Bottom of the lowest band, from local energies, in a monoclinic lattice with space group Pc

A particle in the infinite continuum has H = −∇² + V, where

V = C₁ − 0.8 C₂ − C₃ − 0.5 C₄
C₁ = cos x
C₂ = sin x
C₃ = cos x cos y
C₄ = sin y sin z

The coordinates are the phases bᵢ·r of the cell's reciprocal basis, so ∇² = ∂x² + 0.5∂x∂z + 1.25∂y² + 1.5∂z², with energies in units of ħ²b₁²/2m. Reciprocal vectors G = (h, j, l) have integer entries, and |G|² = h² + 0.5hl + 1.25j² + 1.5l². Bound the least energy E₀, which is measured from V's mean.

Bounds are rounded outwards (lower ones down, upper ones up). Percentages come from the printed numbers.

Term by term V ≥ −(1×1 + 0.8×1 + 1×1 + 0.5×1) = −3.3, and subdividing the cell proves V ≥ v = −2.29. To improve on E₀ ≥ −2.29, write H = (∇ + ∇S)†·(∇ + ∇S) + ε, with S real and periodic. Here ε = V + ∇²S − |∇S|² is the local energy of exp(−S). The first term is nonnegative and annihilates exp(−S), so min ε ≤ E₀ ≤ max ε (Barta).

Build S from C₁, C₂, C₃ and C₄. Each symmetrized wave C below has −∇²C = tC, so its coefficient in ∇Cᵢ·∇Cⱼ is that in CᵢCⱼ times (tᵢ + tⱼ − t)/2.

wave | t | size at most
C₁ | 1 | 1
C₂ | 1 | 1
C₃ | 2.25 | 1
C₄ | 2.75 | 1
C₅ = cos y | 1.25 | 1
C₆ = sin(x − z) sin y | 3.25 | 1
C₇ = cos(x − z) sin y | 3.25 | 1
C₈ = cos 2x | 4 | 1
C₉ = sin 2x | 4 | 1
C₁₀ = sin(x + z) sin y | 4.25 | 1
C₁₁ = cos(x + z) sin y | 4.25 | 1
C₁₂ = cos 2y | 5 | 1
C₁₃ = cos 2x cos y | 5.25 | 1
C₁₄ = sin 2x cos y | 5.25 | 1
C₁₅ = cos 2z | 6 | 1
C₁₆ = sin(x − z) sin 2y | 7 | 1
C₁₇ = sin(x + z) sin 2y | 8 | 1
C₁₈ = cos 2x cos 2y | 9 | 1
C₁₉ = cos 2y cos 2z | 11 | 1

C₁² = 1/2 + (1/2) C₈, so |∇C₁|² = 1/2 − (1/2) C₈
C₁C₂ = (1/2) C₉, so ∇C₁·∇C₂ = −(1/2) C₉
C₁C₃ = (1/2) C₅ + (1/2) C₁₃, so ∇C₁·∇C₃ = (1/2) C₅ − (1/2) C₁₃
C₁C₄ = −(1/2) C₆ + (1/2) C₁₀, so ∇C₁·∇C₄ = −(1/8) C₆ − (1/8) C₁₀
C₂² = 1/2 − (1/2) C₈, so |∇C₂|² = 1/2 + (1/2) C₈
C₂C₃ = (1/2) C₁₄, so ∇C₂·∇C₃ = −(1/2) C₁₄
C₂C₄ = (1/2) C₇ − (1/2) C₁₁, so ∇C₂·∇C₄ = (1/8) C₇ + (1/8) C₁₁
C₃² = 1/4 + (1/4) C₈ + (1/4) C₁₂ + (1/4) C₁₈, so |∇C₃|² = 9/16 + (1/16) C₈ − (1/16) C₁₂ − (9/16) C₁₈
C₃C₄ = −(1/4) C₁₆ + (1/4) C₁₇, so ∇C₃·∇C₄ = (1/4) C₁₆ − (3/8) C₁₇
C₄² = 1/4 − (1/4) C₁₂ − (1/4) C₁₅ + (1/4) C₁₉, so |∇C₄|² = 11/16 − (1/16) C₁₂ + (1/16) C₁₅ − (11/16) C₁₉

For S = s₁C₁ + s₂C₂ + s₃C₃ + s₄C₄, ε has mean −0.5 s₁² − 0.5 s₂² − 0.5625 s₃² − 0.6875 s₄², and its terms include C₁ times 1 − s₁, C₂ times −0.8 − s₂, C₃ times −1 − 2.25 s₃ and C₄ times −0.5 − 2.75 s₄.

The coefficients 1, −0.8, −4/9 and −2/11 would make ∇²S cancel V. Tuned for a term-by-term estimate, S = −0.23 C₂ − 0.44 C₃ − 0.18 C₄ gives
ε = −0.157625 + C₁ − 0.57 C₂ − 0.01 C₃ − 0.005 C₄ − 0.01035 C₇ − 0.03855 C₈ − 0.01035 C₁₁ + 0.014125 C₁₂ + 0.1012 C₁₄ − 0.002025 C₁₅ − 0.0396 C₁₆ + 0.0594 C₁₇ + 0.1089 C₁₈ + 0.022275 C₁₉.
The waves add up to at most 1.9918 in size, so E₀ ≥ −2.150.

Tuned for the true minimum, S = 0.38 C₁ − 0.37 C₂ − 0.35 C₃ − 0.15 C₄ gives
ε = −0.225025 + 0.62 C₁ − 0.43 C₂ − 0.2125 C₃ − 0.0875 C₄ + 0.133 C₅ − 0.01425 C₆ − 0.013875 C₇ − 0.00390625 C₈ − 0.1406 C₉ − 0.01425 C₁₀ − 0.013875 C₁₁ + 0.0090625 C₁₂ − 0.133 C₁₃ + 0.1295 C₁₄ − 0.00140625 C₁₅ − 0.02625 C₁₆ + 0.039375 C₁₇ + 0.06890625 C₁₈ + 0.01546875 C₁₉.
At (π, π, π/2), ε ≈ −0.998, and subdivision proves −1.034 ≤ ε ≤ 0.96 everywhere.

Since min ε is concave in S, it can be maximized numerically, and then proved by subdivision. The listed waves join S in order of their terms' sizes in the last ε above. The shortfall is measured from the upper end of −0.7240 ≤ E₀ ≤ −0.7239, which Ritz's method and a Schur complement give in 467 fully symmetric functions (the ground state is positive, so it has that symmetry).

waves in S | rounded coefficients of C₁, C₂, C₃, C₄ | E₀ ≥ | relative shortfall | time
C₁, C₂, C₃ and C₄ | 0.39, −0.38, −0.35, −0.15 | −1.031 | 42% | 80 ms
+ C₅, C₉ | 0.61, −0.43, −0.26, −0.15 | −0.894 | 23% | 0.2 s
+ C₁₃, C₁₄, C₁₈ | 0.68, −0.47, −0.31, −0.15 | −0.856 | 18% | 0.3 s
+ C₆, C₁₀, C₁₆, C₁₇, C₁₉ | 0.67, −0.47, −0.33, −0.17 | −0.836 | 15% | 0.6 s
+ C₇, C₈, C₁₁, C₁₂, C₁₅ | 0.65, −0.48, −0.33, −0.16 | −0.792 | 9.4% | 1.6 s
+ 19 more from the previous row's ε | 0.76, −0.53, −0.35, −0.17 | −0.749 | 3.5% | 1.1 s

Add one wave to C₁, C₂, C₃ and C₄ and optimize again, for six of the 15 others. C₅ with a rounded coefficient of 0.18 gives E₀ ≥ −0.922 (removing 35% of the shortfall), C₉ with −0.032 gives −0.998 (11%), C₁₃ with −0.029 gives −1.006 (8.1%), C₁₄ with 0.019 gives −1.022 (2.9%) and C₁₈ with 0.013 gives −0.995 (12%). C₁₇ removes little or nothing.

Second-order perturbation theory gives −1²×(1/2)/1 − 0.8²×(1/2)/1 − 1²×(1/4)/2.25 − 0.5²×(1/4)/2.75 ≈ −0.9538, which is provably too low, by about 32% of |E₀|.